Anisotropic two-mode Rabi model with a Stark term: bounds on ⟨a†a⟩

A doublet (σz = ±1, σ₊ = σ₋† = |↑⟩⟨↓|) couples to untruncated oscillators a and b. In units of a's quantum,
H = a†a + 1.5b†b + 1.5σz − 0.5σz a†a + 0.4(abσ₊ + a†b†σ₋) + 0.1(a†b†σ₊ + abσ₋).
Enclose ⟨a†a⟩ in the lowest of the states that H connects to |0,0,↓⟩ (no quanta in a, none in b).

Bounds are rounded outwards (lower ones down, upper ones up), and pivots are rounded down. Widths come from the printed numbers.

abσ₊ annihilates |0,0,↓⟩, and a†b†σ₊ and a†b†σ₋ alternately generate |0,0,↓⟩, |1,1,↑⟩, |2,2,↓⟩, |3,3,↑⟩, |4,4,↓⟩, …. In this chain d(n) = ⟨n|H|n⟩ and β(n) = ⟨n−1|H|n⟩², counting sites from 0.
|2j,2j,↓⟩: d(2j) = 2j + 1.5(2j) − 1.5 + 0.5(2j) = 6j − 1.5, β(2j) = 0.16(2j)².
|2j+1,2j+1,↑⟩: d(2j+1) = (2j+1) + 1.5(2j+1) + 1.5 − 0.5(2j+1) = 4j + 3.5, β(2j+1) = 0.01(2j+1)².
Thus d = −1.5, 3.5, 4.5, 7.5, 10.5, 11.5, 16.5, 15.5, … and β = 0, 0.01, 0.64, 0.09, 2.56, 0.25, 5.76, 0.49, ….

The lowest state is a trial state for H + εa†a, whose lowest level therefore obeys E(ε) ≤ E(0) + ε⟨a†a⟩. So E(0) is needed from above, and E(±ε) from below. The state ψ = (50, −1) has Σψ² = 2501 and Σdψ² = −3750 + 3.5 = −3746.5, and the links subtract 2(50√0.01) ≥ 10, so ⟨H⟩ ≤ (−3746.5 − 10)/2501 ≤ −1.5019. Its own value of a†a, (1)/2501 ≈ 4.00e-4, is no bound.

For ε = 0.05, d(2j) = 6.1j − 1.5 and d(2j+1) = 4.1j + 3.55. For any weight q > 0, a link can lower the energy by at most qψ(n)² + (β/q)ψ(n−1)², by a completed square. So H ≥ diag R, with R(n) = d(n) − q(n) − β(n+1)/q(n+1) and q(0) = 0. The weights q(2j) = 2.5(2j) and q(2j+1) = 1.6(2j+1) give
R(2j) = 6.1j − 1.5 − 2.5(2j) − 0.00625(2j+1) = 1.0875j − 1.50625,
R(2j+1) = 4.1j + 3.55 − 1.6(2j+1) − 0.064(2j+2) = 0.772j + 1.822.
Beyond site 3, R(n) ≥ R(4) = 0.66875 ≥ x = −1.5022, so there the pivots of H − x, eliminated inwards by p(n) = d(n) − x − β(n+1)/p(n+1), are at least q(n). From q(4) = 10, rounding down:
p(3): 9.1522 − 2.56/10 → 8.8962
p(2): 6.1022 − 0.09/8.8962 → 6.092
p(1): 5.0522 − 0.64/6.092 → 4.9471
p(0): 0.0022 − 0.01/4.9471 → 0.0001
All are positive, so E(0.05) ≥ −1.5022.

For ε = −0.05, d(2j) = 5.9j − 1.5 and d(2j+1) = 3.9j + 3.45. The same q gives R(2j) = 0.8875j − 1.50625 and R(2j+1) = 0.572j + 1.722. Beyond site 3, R(n) ≥ R(4) = 0.26875 ≥ x = −1.5022, and from q(4) = 10:
p(3): 8.8522 − 2.56/10 → 8.5962
p(2): 5.9022 − 0.09/8.5962 → 5.8917
p(1): 4.9522 − 0.64/5.8917 → 4.8435
p(0): 0.0022 − 0.01/4.8435 → 0.0001
So E(−0.05) ≥ −1.5022.

Hence ⟨a†a⟩ ≥ (−1.5022 + 1.5019)/0.05 = −0.006 (which is trivial) and ⟨a†a⟩ ≤ (−1.5019 + 1.5022)/0.05 = 0.006. With more digits in the energies, and ⟨a†a⟩ ≈ 4.32e-4 as the scale:
last site kept | ε | lower | upper | width/⟨a†a⟩
1 | ±0.1 | −0.0002 | 0.0010 | 2.8
1 | ±0.01 | −0.005 | 0.006 | 25
1 | ±0.001 | −0.06 | 0.06 | 278
3 | ±0.1 | 0.000422 | 0.000442 | 0.046
3 | ±0.01 | 0.0004308 | 0.0004333 | 0.0058
3 | ±0.001 | 0.0004297 | 0.0004344 | 0.011
5 | ±0.1 | 0.000422 | 0.000442 | 0.046
5 | ±0.01 | 0.0004310 | 0.0004330 | 0.0046
5 | ±0.001 | 0.00043180 | 0.00043220 | 9.3e-4

The curvature −E″(0) ≈ 1.9e-4 adds about 1.9e-4|ε| to the width at small ε, while errors in the energies are divided by |ε|. From the row with last site 5 and ε = ±0.001, 0.00043180 ≤ ⟨a†a⟩ ≤ 0.00043220.